The best order of 8 unequal line charges in a linear harmonic trap

8 classical particles move on the x axis: 6 of kind A (charge q = 2, trap energy x²) and 2 of kind B (charge q = 3, trap energy 1.5x²). A pair at distance r adds −qq′ ln r. Find the order in the ground state, and enclose its energy E₀.

Bounds, including the cost of other orders, are rounded outwards (lower ones down, upper ones up), and the closest rival's energy down and its slack up. Percentages come from the printed bounds.

Clusters first. Write each trap energy as kx²/2. The k total 18, so Lagrange's identity bounds the trap energy below by Σ_pairs kk′r²/36, and each pair can be minimized alone.
pair | number | energy | best r | minimum
AA | 15 | (1/9)r² − 4 ln r | 4.243 | −3.7807
AB | 12 | (1/6)r² − 6 ln r | 4.243 | −5.6711
BB | 1 | (1/4)r² − 9 ln r | 4.243 | −8.5067
So E₀ ≥ −133.28. The sum of a triple's three such pair energies has the minimum (certified as below) AAA −9.9559 (×20), ABA −13.4186 (×30), ABB −17.5502 (×6). Each pair lies in 6 triples, and dividing the total by 6 gives E₀ ≥ −117.83. The 70 clusters of 4, divided by 15, give −107.78. The 56 clusters of 5, divided by 20, give −100.74.

In a fixed order each pair energy is convex in x′ − x, so it lies above its tangent at trial positions, a constant force qq′/r. The particles then decouple. With G the net force on one from the others, minimizing kx²/2 − Gx gives E ≥ E_trial − Σ (kx − G)²/(2k) for that whole order. Take AAABBAAA at −4.49, −3.18, −2.03, −0.74, 0.74, 2.03, 3.18, 4.49. For each later particle, a row gives the distance, the pair energy and the force on that particle.
A₁ | 1.31, −1.080109, 3.0534 | 2.46, −3.600645, 1.626 | 3.75, −7.930535, 1.6 | 5.23, −9.926468, 1.1472 | 6.52, −7.499498, 0.6135 | 7.67, −8.149266, 0.5215 | 8.98, −8.78, 0.4454
A₂ | 1.15, −0.559048, 3.4783 | 2.44, −5.351988, 2.459 | 3.92, −8.19655, 1.5306 | 5.21, −6.602319, 0.7678 | 6.36, −7.400114, 0.6289 | 7.67, −8.149266, 0.5215
A₃ | 1.29, −1.527853, 4.6512 | 2.77, −6.113084, 2.1661 | 4.06, −5.604732, 0.9852 | 5.21, −6.602319, 0.7678 | 6.52, −7.499498, 0.6135
B₄ | 1.48, −3.528379, 6.0811 | 2.77, −6.113084, 2.1661 | 3.92, −8.19655, 1.5306 | 5.23, −9.926468, 1.1472
B₅ | 1.29, −1.527853, 4.6512 | 2.44, −5.351988, 2.459 | 3.75, −7.930535, 1.6
A₆ | 1.15, −0.559048, 3.4783 | 2.46, −3.600645, 1.626
A₇ | 1.31, −1.080109, 3.0534
particle | G | kx | slack
A₁ | −9.007 | −8.98 | 0.00018
A₂ | −6.3327 | −6.36 | 0.00019
A₃ | −4.0795 | −4.06 | 9.5×10⁻⁵
B₄ | −2.2148 | −2.22 | 4.5×10⁻⁶
B₅ | 2.2148 | 2.22 | 4.5×10⁻⁶
A₆ | 4.0795 | 4.06 | 9.5×10⁻⁵
A₇ | 6.3327 | 6.36 | 0.00019
A₈ | 9.007 | 8.98 | 0.00018
The rows' pair energies sum to −46.966521 − 36.259285 − 27.347486 − 27.764481 − 14.810376 − 4.159693 − 1.080109, and the trap adds 70.429600. The minimum for AAABBAAA is therefore in [−87.95929, −87.95835].

trial for AAABBAAA | lower | upper | gap/(Σ_pairs qq′)
equal spacing 1.3 from −4.55, matched to the equilibrium | −89.1 | −87.6 | 1.1%
equilibrium rounded to 0.1 | −88.15 | −87.91 | 0.17%
equilibrium rounded to 0.01 | −87.95929 | −87.95835 | 0.00067%
equilibrium rounded to 0.001 | −87.958546 | −87.958532 | 9.9×10⁻⁶%
Here Σ_pairs qq′ = 141. Measured from the final upper bound, the cluster bounds leave 32%, 21%, 14% and 9.1%.

The closest rival, AAABABAA, taken at −4.5, −3.18, −2.04, −0.75, 0.51, 1.79, 3.16, 4.49, has the unbalanced forces 0.024, −0.031, 0.047, −0.014, −0.009, −0.013, 0.018, −0.021, so it can't go below its energy less its slack, −87.9199 − 0.0013 = −87.9212. Certifying all 16 orders (up to reflection) at their equilibria, in interval arithmetic, took 0.05 s.
rank | order | spacings | E, at least
1 | AAABBAAA | 1.32, 1.15, 1.29, 1.48, 1.29, 1.15, 1.32 | −87.958536
2 | AAABABAA | 1.31, 1.15, 1.29, 1.26, 1.28, 1.37, 1.33 | −87.9202
3 | AAAABBAA | 1.31, 1.14, 1.07, 1.26, 1.50, 1.38, 1.33 | −87.9135
4 | AABAABAA | 1.32, 1.37, 1.27, 1.05, 1.27, 1.37, 1.32 | −87.8692
5 | AAAABABA | 1.31, 1.14, 1.07, 1.25, 1.27, 1.34, 1.58 | −87.810
6 | AAABAABA | 1.31, 1.14, 1.28, 1.25, 1.06, 1.33, 1.57 | −87.804
7 | AAAAABBA | 1.31, 1.13, 1.06, 1.04, 1.26, 1.57, 1.58 | −87.762
8 | AABAAABA | 1.32, 1.37, 1.27, 1.04, 1.05, 1.33, 1.57 | −87.751
9 | ABAAAABA | 1.57, 1.33, 1.05, 1.03, 1.05, 1.33, 1.57 | −87.631
10 | AAAABAAB | 1.31, 1.13, 1.07, 1.25, 1.26, 1.11, 1.48 | −87.555
11 | AAABAAAB | 1.31, 1.14, 1.28, 1.25, 1.05, 1.10, 1.48 | −87.546
12 | AAAAABAB | 1.31, 1.13, 1.06, 1.04, 1.25, 1.33, 1.49 | −87.519
13 | AABAAAAB | 1.32, 1.37, 1.27, 1.04, 1.04, 1.10, 1.48 | −87.491
14 | AAAAAABB | 1.31, 1.13, 1.06, 1.03, 1.04, 1.30, 1.74 | −87.418
15 | ABAAAAAB | 1.57, 1.33, 1.05, 1.03, 1.04, 1.10, 1.48 | −87.371
16 | BAAAAAAB | 1.48, 1.10, 1.04, 1.02, 1.04, 1.10, 1.48 | −87.111
The first equilibrium's energy is at most −87.958535. So −87.958536 ≤ E₀ ≤ −87.958535, and the ground state is AAABBAAA. Any inequivalent order costs at least 0.038 more, about 0.027% of Σ_pairs qq′.